Delsarte–Yudin bounds for 21 axes on ℝP² with the harmonic contact repulsion max(0, 1 − r/0.8)²

N = 21 undirected axes in ℝ³ act as classical particles. Two at an angle θ have the distance r = sin θ. The energy E sums max(0, 1 − r/0.8)² over all 210 pairs, and E₀ is its minimum. Particles may coincide.

Bounds are rounded outwards (lower ones down, upper ones up). Gaps and the slack on the trial come from the printed bounds, and shares of the slack are rounded so that they add up.

Write max(0, 1 − r/0.8)² as f(t), with t = cos²θ. The zonal polynomials of ℝP² are P₁ = (3t − 1)/2, P₂ = (35t² − 30t + 3)/8, P₃ = (231t³ − 315t² + 105t − 5)/16, P₄ = (6435t⁴ − 12012t³ + 6930t² − 1260t + 35)/128, P₅ = (46189t⁵ − 109395t⁴ + 90090t³ − 30030t² + 3465t − 63)/256, … By the addition theorem, each structure factor S_k = 1 + (2/21) Σ_pairs P_k(t) is a sum of squares. For h = Σ c_k P_k,
E = 220.5 c₀ − 10.5 h(1) + Σ_pairs (f − h) + 10.5 Σ_(k≥1) c_k S_k,
so E₀ ≥ 220.5 c₀ − 10.5 h(1) if h ≤ f and c₁, c₂, … ≥ 0. Numerically f = 0.0575 + 0.229 P₁ + 0.238 P₂ + 0.145 P₃ + 0.0675 P₄ + 0.0428 P₅ + 0.0353 P₆ + 0.0243 P₇ + 0.0170 P₈ + … No coefficient with 1 ≤ k ≤ 20 is below −10⁻⁵.

Linear programs find h, and interval arithmetic proves h ≤ f. The dual optimum (uncertified) gives a particle w partners at each contact point t, and its first negative S_k shows the least degree worth trying next. Up to degree 1 nothing beats h = 0 noticeably.
degree | t (w) with w ≥ 0.01 | f(t) | lower bound | next S_k ≤ −0.002 (k ≤ 30) | seconds
2 | 0 (8.8), 0.533 (11.3) | 0, 0.021 | 2.52 | S₃ = −4.2 | 0.07
3 | 0.097 (12.6), 0.645 (7.4) | 0, 0.065 | 5.076 | S₄ = −2.5 | 0.04
4 | 0.066 (10.5), 0.446 (6.1), 0.749 (3.5) | 0, 0.005, 0.14 | 5.405 | S₆ = −2.0 | 0.04
6 | 0 (2.3), 0.096 (8.5), 0.438 (5.3), 0.736 (3.9) | 0, 0, 0.004, 0.128 | 5.4235 | S₉ = −2.6 | 0.04
9 | 0.035 (6.3), 0.143 (4.9), 0.449 (5), 0.737 (3.8) | 0, 0, 0.005, 0.129 | 5.4380 | S₁₀ = −1.4 | 0.04
12 | 0 (0.65), 0.054 (7.6), 0.181 (2.7), 0.422 (4.5), 0.606 (0.95), 0.739 (3.5) | 0, 0, 0, 0.002, 0.046, 0.131 | 5.4531 | S₁₃ = −0.86 | 0.05
16 | 0.009 (1.3), 0.056 (6.6), 0.165 (3.1), 0.42 (4.3), 0.589 (1.3), 0.744 (3.4) | 0, 0, 0, 0.002, 0.039, 0.135 | 5.4538 | S₂₀ = −0.97 | 0.06
30 | 0.0004 (0.53), …, 0.169 (2.8), 0.419 (4.3), 0.592 (1.3), 0.744 (3.4) | 0, …, 0, 0.002, 0.041, 0.135 | 5.4539 | – | 0.1

The best of 300 descents has, numerically, the point group D2h and 8 kinds of site, with t from 0 to 0.794. Its S_k start 0.00078, 0.00070, 0.0022, 0.044, 1.9, 1.3, 1.4, 1.2. Its verified energy gives 5.4539 ≤ E₀ ≤ 5.5165. Relative to the upper bound, the gap is 54% at degree 2, 8.0% at 3, 2.0% at 4, 1.7% at 6, 1.4% at 9, 1.1% at 12, 1.1% at 16 and 1.1% at 30.

A short certificate is exactly
h = 0.051386 + 0.20017 P₁ + 0.19385 P₂ + 0.09242 P₃ + 0.01674 P₄ + 0.00197 P₆ + 0.00197 P₉ + 0.00128 P₁₀,
with h ≤ f proved on 29 subintervals. It has h(1) = 0.559786 against f(1) = 1, so E₀ ≥ 5.4528. Its slack on the trial is 0.0637. From unrounded values, the S_k supply 80.3% of that, including S₁ (2.6%), S₂ (2.2%), S₃ (3.4%), S₄ (12.2%), S₆ (41.5%), S₉ (13.7%) and S₁₀ (4.7%). The table shares out the rest, assigning the trial's pairs to the nearest local minimum of f − h.
t | P₁, P₂, P₃, P₄, P₆, P₉, P₁₀ | f | h | pairs | share of slack
0 | −0.5, 0.375, −0.313, 0.273, 0.226, −0.185, 0.176 | 0 | −0.000005 | 34 | 1.0%
0.054 | −0.419, 0.185, −0.013, −0.115, −0.224, 0.068, 0.017 | 0 | −0.000001 | 48 | 1.5%
0.18 | −0.23, −0.158, 0.315, −0.239, 0.165, 0.049, −0.168 | 0 | −0.000001 | 44 | 7.9%
0.422 | 0.133, −0.428, 0.036, 0.303, −0.217, −0.185, −0.072 | 0.002467 | 0.002467 | 31 | 3.9%
0.606 | 0.409, −0.291, −0.353, 0.086, 0.048, 0.162, 0.189 | 0.046390 | 0.046386 | 15 | 0.9%
0.739 | 0.609, −0.007, −0.388, −0.314, 0.292, −0.248, −0.177 | 0.130609 | 0.130607 | 38 | 4.5%

The same h gives E₀ ≥ 0.025693N² − 0.279893N for every N.
N | lower | upper
19 | 3.9572 | 4.0220
20 | 4.6793 | 4.7381
21 | 5.4528 | 5.5165
22 | 6.2777 | 6.3407
23 | 7.1540 | 7.2204